Rydberg blockade on a 15-site patch of the square lattice, at detuning Δ = 0

15 atoms sit on a square grid of spacing 1 (dots are empty):
  .  1  .  2  .
  .  3  4  5  .
  6  7  8  9 10
  . 11 12 13  .
  . 14  . 15  .
A radius of 2.1 blockades 48 pairs. No such pair may be doubly excited. In units of half the Rabi frequency, H = −Σ σˣᵢ − Δk on the allowed configurations, where k counts excited atoms and Δ = 0. Bound the lowest energy E₀.

Bounds, including those on Hψ/ψ, ⟨k⟩ and the cliques' levels, are rounded outwards (lower ones down, upper ones up). Widths come from the printed bounds.

Keeping the blockade only inside the cliques {1,2,4}, {3,6,7,8,11}, {5,9,10,13}, {12,14,15} enlarges the space, which can only lower the energy. Each clique is then a superatom whose drive grows as √size, with lowest level −√5 > −2.237, −√4 = −2 and −√3 > −1.733, so E₀ ≥ −2.237 − 2 − 2×1.733 = −7.703.

Off-diagonal elements are ≤ 0, so E₀ ≥ min Hψ/ψ for any ψ > 0 (Barta). The N(k) configurations with k excitations leave at most F(k) atoms free to be excited. Take ψ = 0.52ᵏ. Then Hψ/ψ (last column) is lowest for an excited set that leaves the most free:
k | N | such a set | its free atoms | F | −k/0.52 − 0.52F ≥
0 | 1 | {} | {1…15} | 15 | −7.8
1 | 15 | {1} | {5,6,8…15} | 10 | −7.13
2 | 57 | {1,6} | {5,9,10,12,13,14,15} | 7 | −7.49
3 | 68 | {1,6,14} | {5,9,10,13} | 4 | −7.85
4 | 24 | {1,5,6,12} | {} | 0 | −7.7
So this ψ gives E₀ ≥ −7.85. From above, ψ = 0.5ᵏ weights the rows by N×0.25ᵏ ≈ 1, 3.75, 3.56, 1.06, 0.0938. The unrounded weights give ⟨k⟩ ≥ 1.524, so E₀ ≤ −(2/0.5)⟨k⟩ ≤ −6.09.

Now let ψ be any function of k. Barta gives E₀ ≥ −7.52 if every ratio r(k) = ψ(k+1)/ψ(k) has F(k)r(k) ≤ 7.52 − k/r(k−1). Rounding each down:
  r(0) = 7.52/15 → 0.5013
  r(1) = (7.52 − 1/0.5013)/10 → 0.5525
  r(2) = (7.52 − 2/0.5525)/7 → 0.5571
  r(3) = (7.52 − 3/0.5571)/4 → 0.5337
and finally 7.52 − 4/0.5337 ≈ 0.025 ≥ 0. This is a tridiagonal eigenproblem with squared off-diagonals (k+1)F(k) = 15, 20, 21, 16. Rayleigh's upper bound replaces F(k) by its mean (k+1)N(k+1)/N(k), giving 15, 2²×57/15 ≈ 15.2, 3²×68/57 ≈ 10.7, 4²×24/68 ≈ 5.65.

Or each excited atom brings its own factor:
atoms | neighbours | factor | true occupation ≈
1, 2, 14, 15 | 1: {2,3,4,7} | 0.62 | 0.18
6, 10 | 6: {3,7,8,11} | 0.61 | 0.25
3, 5, 11, 13 | 3: {1,4…8,11} | 0.47 | 0.07
4, 12 | 4: {1,2,3,5,7,8,9,12} | 0.47 | 0.06
7, 9 | 7: {1,3,4,6,8,9,11,12,14} | 0.38 | 0.03
8 | 8: {3…7,9…13} | 0.23 | 0.02
Of the 165 configurations, none is worse than the first of these three:
  {1,8,14} excited, none free: −2/0.62 − 1/0.23 ≥ −7.574
  none excited, all free: −4×0.62 − 6×0.47 − 2×0.61 − 2×0.38 − 0.23 ≥ −7.510
  {1,5,6,12} excited, none free: −1/0.62 − 2/0.47 − 1/0.61 ≥ −7.508
So E₀ ≥ −7.574, against −7.85 with one factor.

Barta's and Rayleigh's bounds, each optimized separately, with parameters counted after symmetry and widths relative to the 6.3827 that driving provably gains:
  ψ(k), from the two tridiagonal eigenvalues (4 parameters): [−7.5179, −6.1493], 21%
  a factor per excited atom (6 parameters): [−7.5061, −6.3494], 18%
  × a function of k (9 parameters): [−6.7856, −6.3602], 6.7%
  × a factor per free atom (14 parameters): [−6.4982, −6.3811], 1.8%
  × pair factors at distance 2 in the blockade graph (27 parameters): [−6.4132, −6.3825], 0.48%
  eigenvector (all 165 configurations): [−6.3828, −6.3827]

Eigenvectors also give E₀ ≥ −5.9818 at Δ = −0.25 and −6.8254 at 0.25. By concavity in Δ, the ground state's ⟨k⟩ lies between 4(6.3827 − 5.9818) = 1.6036 and 4(6.8254 − 6.3827) = 1.7708.